Young-diagram inequalities for the SU(4) triangular tube

For each n ∈ ℤ, the sites aₙ, bₙ and cₙ have four states (colours), P swaps two sites, and

H = Σₙ [P(aₙ, aₙ₊₁) + P(bₙ, bₙ₊₁) + P(cₙ, cₙ₊₁) + P(aₙ, bₙ) + P(bₙ, cₙ) + P(aₙ, cₙ)].

Bound the ground-state energy per cell, e, in exact rationals.

Bounds are rounded outwards (lower ones down, upper ones up), but values after ≈ are rounded to the nearest. The gap and percentages come from the printed bounds.

Averaged over n, let x = ⟨P(aₙ, aₙ₊₁) + P(bₙ, bₙ₊₁) + P(cₙ, cₙ₊₁)⟩/3 and y = ⟨P(aₙ, bₙ) + P(aₙ, cₙ) + P(bₙ, cₙ)⟩/3, so that e = 3x + 3y. A block here is two groups of sites, with one coupling inside each and one between them. The sum P(A) of all swaps in a group equals Σ(column − row) over the boxes of its Young diagram, which has at most four rows and is written by row lengths. The swaps across are P(A; B) = P(A ∪ B) − P(A) − P(B), and α⊗β → γ gives the diagrams of A, B and A ∪ B. A block's lowest level, averaged over its images under the lattice's symmetries, is a linear inequality on the means, and a linear program combines these.

Single bonds give x ≥ −1 and y ≥ −1, so e ≥ −3 − 3 = −6. Such blocks of three or four gain nothing in x and y alone.

Blocks of five sites:
- P(a₁, b₂, c₂, a₃; a₂) is least for [211]⊗[1] → [2111], at −5 + 2 = −3, so x + y ≥ −3/2 (the last optimum had −2).
Then e = 3(x + y) ≥ −9/2 = −4.5. An optimal point is x = −1, y = −1/2. Such blocks of six gain nothing in x and y alone.

Bring in the uncoupled p = ⟨P(aₙ, bₙ₊₁) + P(aₙ, cₙ₊₁) + P(bₙ, aₙ₊₁) + P(bₙ, cₙ₊₁) + P(cₙ, aₙ₊₁) + P(cₙ, bₙ₊₁)⟩/6 and q = ⟨P(aₙ, aₙ₊₂) + P(bₙ, bₙ₊₂) + P(cₙ, cₙ₊₂)⟩/3, which must cancel in the end:
- P(a₁, b₁, c₁, a₂, b₂, c₂) is least in [2211], at −1 − 2 − 3 + 1 = −5, so x + 2y + 2p ≥ −5/3.
- 3P(a₁, b₂, a₃; a₂) − P(a₁, b₂, a₃) is least for [111]⊗[1] → [1111], at 3(−6 + 3) − (−3) = −6, tied with [21]⊗[1] → [211] and [3]⊗[1] → [31], so 6x + 3y − 2p − q ≥ −6.
- 2P(b₁, a₂, a₃; a₁, b₂) − P(a₁, b₂) is least for [111]⊗[2] → [2111], at 2(−5 + 3 − 1) − 1 = −7, tied with [21]⊗[11] → [2111] and [21]⊗[2] → [221], so 4x + 4y + p + 2q ≥ −7.
- 4P(a₁, b₂, c₂, a₃; a₂) − P(a₁, b₂, c₂, a₃) is least for [211]⊗[1] → [2111], at 4(−5 + 2) − (−2) = −10, tied with [31]⊗[1] → [311] and [4]⊗[1] → [41], so 8x + 7y − 4p − q ≥ −10.
Then e = (9/22)(x + 2y + 2p) + (3/44)(6x + 3y − 2p − q) + (3/22)(4x + 4y + p + 2q) + (9/44)(8x + 7y − 4p − q) ≥ −15/22 − 9/22 − 21/22 − 45/22 = −45/11 ≈ −4.0909. An optimal point is x = −83/99, y = −52/99, p = 1/9, q = −82/99.

All two-group blocks of up to six among seven consecutive sites (ordered a₁, b₁, c₁, a₂, …), with 5 unknowns, stay at −45/11. The uncoupled p and q were picked with hindsight, by trying subsets of the means in this program's certificate.

From above, take products of antisymmetrized blocks. A swap is −1 inside one, and between blocks its mean is the chance of equal colours. Periods of 1, 2, 3 and 4 cells were searched.
- Single sites, repeated every two cells: give colour 1 to a₁, b₂, colour 2 to b₁, a₂, colour 3 to c₁ and colour 4 to c₂. Then x = 0 and y = 0, so e ≤ 0.
- Pairs, repeated every two cells: antisymmetrize b₁c₁ in colours {1, 2} and b₂c₂ in colours {3, 4}; give colour 1 to a₂ and colour 3 to a₁. Then x = 0 and y = (4×0 − 2×1)/6 = −1/3, so e ≤ −1.
- Up to four sites, repeated every two cells: antisymmetrize a₁b₁c₁ in colours {1, 2, 3} and a₂b₂c₂ in colours {1, 2, 4}. Then x = 2/9 and y = −1, so e ≤ −7/3 ≈ −2.3333.

Numerically, weighted clusters of 8 sites certify e ≥ −3.774 (0.7 s for the best cluster tried), and a matrix-product state of bond dimension 32 certifies e ≤ −3.009 (11 s). The gap between the rational bounds −45/11 and −7/3 is 1.76, about 39% of the best upper bound's depth below the infinite-temperature energy of 1.5.

The matrix-product state has x = −0.173, y = −0.830, p = 0.249 and q = 0.251 (uncertified).

With coupling J on the y bonds, e = 3x + 3Jy. Leaving out the uncoupled pairs, the inequalities above give:

J | optimal x, y | e ≥
0 to 1 | −1, −1/2 | −3 − (3/2)J
1 to 4 | −1/2, −1 | −3/2 − 3J